Finite-size gap criteria for a qutrit chain with a matrix-product ground state

On an infinite chain with the states |0⟩, |1⟩, |2⟩, Ω has amplitudes ⋯A(s₁)A(s₂)⋯, where
A(0) = [[2,−3], [−1,−2]]
A(1) = [[1,2], [2,−1]]
A(2) = [[1,1], [3,1]]
In H = Σhᵢ, each h projects 2 adjacent sites on the kernel of their density matrix in Ω. Bound the bulk gap Δ.

All bounds are rounded outwards (lower ones down, upper ones up). The percentage width comes from the printed bounds, as does the factor after “at least”, which is rounded down.

The entries of A(s₁)A(s₂) give the 2-site states that occur in Ω:
(1,1): 7|00⟩ − 4|01⟩ − 7|02⟩ + 5|11⟩ + 7|12⟩ + |20⟩ + 3|21⟩ + 4|22⟩
(1,2): 7|01⟩ − |02⟩ − 7|10⟩ + 3|12⟩ − 5|20⟩ + |21⟩ + 2|22⟩
(2,1): −5|01⟩ − 7|02⟩ + 5|10⟩ − |12⟩ + 5|20⟩ + 5|21⟩ + 6|22⟩
(2,2): 7|00⟩ − 3|02⟩ − 4|10⟩ + 5|11⟩ + |12⟩ − 11|20⟩ + 5|21⟩ + 4|22⟩
They span 4 of 9 dimensions. Products of length 2 span all 2×2 matrices and 3 sites have exactly 4 zero-energy states. So on any longer stretch those differ only by their end indices, and Ω is the infinite chain's only one. The range of h is the orthogonal complement, spanned by these vectors:
2|00⟩ + |01⟩ + |10⟩ − 2|11⟩
|00⟩ − 2|01⟩ − 2|10⟩ − 3|11⟩
3|00⟩ + |01⟩ − |02⟩ − 3|10⟩ + |11⟩ − 4|12⟩ + 3|20⟩ − |22⟩
|01⟩ + 3|02⟩ + |10⟩ + 2|12⟩ + |20⟩ + 6|21⟩ − 2|22⟩
2|00⟩ + |01⟩ + 5|02⟩ − |10⟩ + 2|11⟩ − |12⟩ + 3|20⟩ + |21⟩ + 4|22⟩

H² is H plus anticommutators, and only those of overlapping terms can be negative. Projectors obey {h₁,h₂} ≥ −c(h₁ + h₂), where c² is the largest eigenvalue x < 1 of h₁h₂. Its distinct blocks with such an x above 0:
On the 27 states connected to |000⟩ h₁ and h₂ have ranks 15 and 15; x = 0.720
So c ≤ 0.849: H² ≥ (1 − 2c)H has coefficient −0.698 and fails.

Finite-size criteria. Let εₘ be the least nonzero level of m consecutive terms. Here ε₅ ≥ 0.0834, so for weights wⱼ the translates of (Σwⱼhⱼ)² sum to at least ε₅(Σwⱼ)²H/5, by Cauchy–Schwarz. That sum counts the products of terms n apart with weight qₙ = Σwⱼwⱼ₊ₙ. Compared with q₁H², it lacks only products of commuting terms, which are ≥ 0, and h² = h bounds its excess.
Knabe's flat weights: w = (1, 1, 1, 1, 1), q = (5, 4, 3, 2, 1), so 4H² + H ≥ (5²/5)·0.0834H, which is empty unless ε₅ > 1/5.
Gosset and Mozgunov's j(m + 1 − j): w = (5, 8, 9, 8, 5), q = (259, 224, 154, 80, 25), so 224H² + 35H ≥ (35²/5)·0.0834H, which is empty unless ε₅ > 1/7.

The transfer map E(X) = ΣA(s)XA(s)ᵀ is [[6,−3,−3,14], [3,−4,10,5], [3,10,−4,5], [14,3,3,6]] on X₁₁,X₁₂,X₂₁,X₂₂. From (x + 14)(x − 20)(x² + 2x − 60) = 0 its top eigenvalue is λ = 20, with left eigenvector L = diag(1, 1) and right R = [[83,56], [56,107]]. The next in modulus is −14, so the correlation length is 2.80.

One site has density matrix [[679,−270,−533], [−270,475,400], [−533,400,746]]/1900. A single mode Σₓe^(ikx)(Oₓ − ⟨O⟩)Ω is orthogonal to Ω, so Δ is at most its energy f/S, where f and S are the Fourier sums over all x of ⟨O₀†HOₓ⟩ and of the connected Cₓ = ⟨O₀†Oₓ⟩. Cₓ and S come from unrounded values:
O | ⟨O⟩ | C₀, C₁, C₂ | f | k | S | Δ ≤
|0⟩⟨0| | 0.357 | 0.230, −0.00521, 0.00157 | 0.2696 + 0.05032 cos k | π | 0.2463 | 0.891
|0⟩⟨1| | −27/190 | 0.230, −0.0811, 0.0578 | 0.180 − 0.0119 cos k | π | 719/950 | 0.254
|0⟩⟨2| | −0.281 | 0.314, −0.000327, 0.0101 | 0.2686 + 0.06935 cos k | π | 0.3810 | 0.523
|1⟩⟨0| | −27/190 | 0.337, −0.0811, 0.0578 | 0.331 + 0.0347 cos k | π | 821/950 | 0.343
|1⟩⟨1| | 1/4 | 3/16, 0, 0 | 0.248 + 0.0371 cos k | π | 3/16 | 1.13
|1⟩⟨2| | 4/19 | 0.348, −0.00380, 0.00574 | 0.362 + 0.133 cos k | π | 797/1900 | 0.546
|2⟩⟨0| | −0.281 | 0.279, −0.000327, 0.0101 | 0.260 + 0.0474 cos k | π | 0.346 | 0.615
|2⟩⟨1| | 4/19 | 297/1444, −0.00380, 0.00574 | 0.1916 + 0.03456 cos k | π | 263/950 | 0.568
|2⟩⟨2| | 373/950 | 0.238, −0.0221, 0.0184 | 0.1830 − 0.02725 cos k | π | 0.3405 | 0.618
Optimizing a plane wave of one tensor B that replaces the A's on 1, 2, 3, 4, 5 sites (8, 24, 72, 216, 648 parameters, 2 s) gives Δ ≤ 0.0334, 0.0279, 0.0276, 0.0275, 0.0275 at k = π.

The lower bounds from each length follow, but no length makes a finite-size criterion positive. A semidefinite program also finds a γ for which H² − γH splits into positive m-term pieces and positive distant products, so Δ ≥ γ.
m | largest matrix | εₘ ≥ | unknowns in the program | γ | seconds
2 | 27 | 0.1512 | 15 | fails (≈ −0.43) | <0.01
3 | 81 | 0.1303 | 276 | 0.00643 | 0.07
4 | 243 | 0.1011 | 3003 | 0.0247 | 6
5 | 729 | 0.0834 | – | not run | 0.4

So 0.0247 ≤ Δ ≤ 0.0275, a width of 10% of the upper bound. The level ε₅ exceeds Δ by a factor of at least 3.0.